24 strictly correlated electrons in an exponential dot

In the continuous plane, 24 electrons have a density ρ ∝ exp(−2r). Pairs at distance d repel with w = 1/√(d² + 0.25). V is the least mean repulsion of any plan, a joint distribution of the 24 positions with density ρ.

Bounds on V are rounded outwards (lower ones down, upper ones up), and percentages come from the printed numbers.

A first bound uses only ∫r²ρ = 24·1.5 = 36. As Σ_{i<j} d² = 24Σ|r_i|² − |Σr_i|², the mean d² of the 276 pairs is at most (2/23)·36 ≈ 3.13, and since w is falling and convex in d², V is at least 276 times w at that d²: V ≥ 150.

Upper bounds. The mean number N(r) within r is 1, 2, … at r = 0.160, 0.239, 0.305, 0.366, 0.424, 0.481, 0.537, 0.594, 0.653, 0.712, 0.774, 0.839, 0.908, 0.980, 1.06, 1.14, 1.24, 1.35, 1.47, 1.62, 1.80, 2.06, 2.48. Cut ρ into 2400 thin annuli of equal weight, deal them into 100 equally likely configurations, optimize each one's angles and rotate it at random. Placing electrons at N(r) = t, 1 + t, 2 + t, … for 0 < t < 1 gives V ≤ 214.016, the zigzag t, 2 − t, 2 + t, 4 − t, 4 + t, … gives 213.955, and annealing the deal gives 213.919 (20 s).

Lower bounds. Suppose w ≥ g = u(r) + u(r′) + Σ_{l≤L} K_l(r, r′) cos lθ at all radii and mutual angles θ, where each kernel K_l is positive semidefinite. Summed over all pairs and self-pairs, its term is a sum of squared multipole moments, which average at least those of ρ (zero for l > 0). So V ≥ 23∫ρu + ½∬ρρK₀ − ½Σ∫ρK_l(r, r). A semidefinite program finds g in 22 radial splines, and interval arithmetic checks it everywhere, lowering it slightly where needed. Gaps to the best plan are relative to its repulsion:
L | unknowns | V ≥ | gap | time | g at r = r′ = 0.84
0 | 253 | 162.547 | 24% | 6 s | 0.571
1 | 506 | 198.280 | 7.3% | 13 s | 0.774 + 0.294 cos θ
2 | 759 | 208.527 | 2.5% | 15 s | 0.869 + 0.415 cos θ + 0.117 cos 2θ
3 | 1012 | 211.993 | 0.90% | 17 s | 0.915 + 0.476 cos θ + 0.164 cos 2θ + 0.049 cos 3θ
4 | 1265 | 213.250 | 0.31% | 21 s | 0.939 + 0.511 cos θ + 0.193 cos 2θ + 0.072 cos 3θ + 0.022 cos 4θ
6 | 1771 | 213.835 | 0.039% | 36 s | 0.957 + 0.538 cos θ + 0.214 cos 2θ + 0.090 cos 3θ + 0.037 cos 4θ + 0.013 cos 5θ + 0.003 cos 6θ
8 | 2277 | 213.871 | 0.022% | 60 s | 0.961 + 0.545 cos θ + 0.221 cos 2θ + 0.096 cos 3θ + 0.041 cos 4θ + 0.017 cos 5θ + 0.006 cos 6θ + 0.002 cos 7θ
12 | 3289 | 213.872 | 0.022% | 77 s | 0.961 + 0.545 cos θ + 0.221 cos 2θ + 0.096 cos 3θ + 0.041 cos 4θ + 0.017 cos 5θ + 0.006 cos 6θ + 0.002 cos 7θ
Terms of g under 0.0005 in size are left out.

So 213.872 ≤ V ≤ 213.919. What follows is uncertified.

The bound's derivative approximates the Kantorovich potential v = δV/δρ; a trap −v would balance the repulsion. The last three columns are averages over the best plan, for an electron at r and for the count within r:
r | N(r) | ρ | v − v(3.4) | outward force | distance to nearest neighbour | count's variance
0.068 | 0.20 | 13 | 18.0 | 1.4 | 0.27 | 0.2
0.12 | 0.59 | 12 | 17.9 | 2.4 | 0.25 | 0.2
0.31 | 3.08 | 8.2 | 17.1 | 5.7 | 0.30 | 0.4
0.46 | 5.64 | 6.1 | 16.1 | 7.5 | 0.36 | 0.5
0.61 | 8.27 | 4.5 | 14.9 | 8.6 | 0.40 | 0.8
0.76 | 10.77 | 3.3 | 13.5 | 9.1 | 0.47 | 0.4
0.93 | 13.31 | 2.4 | 12.0 | 9.1 | 0.56 | 0.6
1.1 | 15.49 | 1.7 | 10.5 | 8.7 | 0.60 | 0.3
1.4 | 18.45 | 0.93 | 8.04 | 7.5 | 0.75 | 0.3
1.8 | 20.98 | 0.42 | 5.42 | 5.7 | 0.99 | 0.7
2.8 | 23.41 | 0.056 | 1.40 | 2.8 | 1.7 | 0.3
3.4 | 23.79 | 0.017 | 0 | 1.9 | 2.2 | 0.2

How closely the rounded series for g follow w at r = r′ = 0.84:
θ | w | L = 1 | L = 2 | L = 4 | L = 12
15° | 1.832 | 1.058 | 1.371 | 1.662 | 1.771
30° | 1.509 | 1.029 | 1.287 | 1.467 | 1.501
45° | 1.228 | 0.982 | 1.162 | 1.227 | 1.227
60° | 1.023 | 0.921 | 1.018 | 1.015 | 1.022
75° | 0.878 | 0.850 | 0.875 | 0.864 | 0.878
90° | 0.776 | 0.774 | 0.752 | 0.768 | 0.775
105° | 0.702 | 0.698 | 0.660 | 0.702 | 0.702
120° | 0.650 | 0.627 | 0.603 | 0.648 | 0.650
150° | 0.589 | 0.519 | 0.568 | 0.582 | 0.589
180° | 0.571 | 0.480 | 0.571 | 0.571 | 0.569

Each program's dual is a relaxed pair distribution. In any plan 24 + 2⟨Σ_{i<j} cos lθ⟩ is a mean square, but these distributions need to keep it nonnegative only for l ≤ L:
l | L = 1 | L = 2 | L = 4 | L = 12 | plan
1 | 0.4 | 0.2 | 0.3 | 0.1 | 0.2
2 | −518 | 2.6 | 1.0 | 1.7 | 1.1
3 | 94 | −493 | 2.7 | 1.7 | 1.3
4 | 543 | 114 | 6 | 4 | 4
5 | −87 | 68 | −376 | 9 | 11
6 | −460 | 485 | 135 | 4 | 5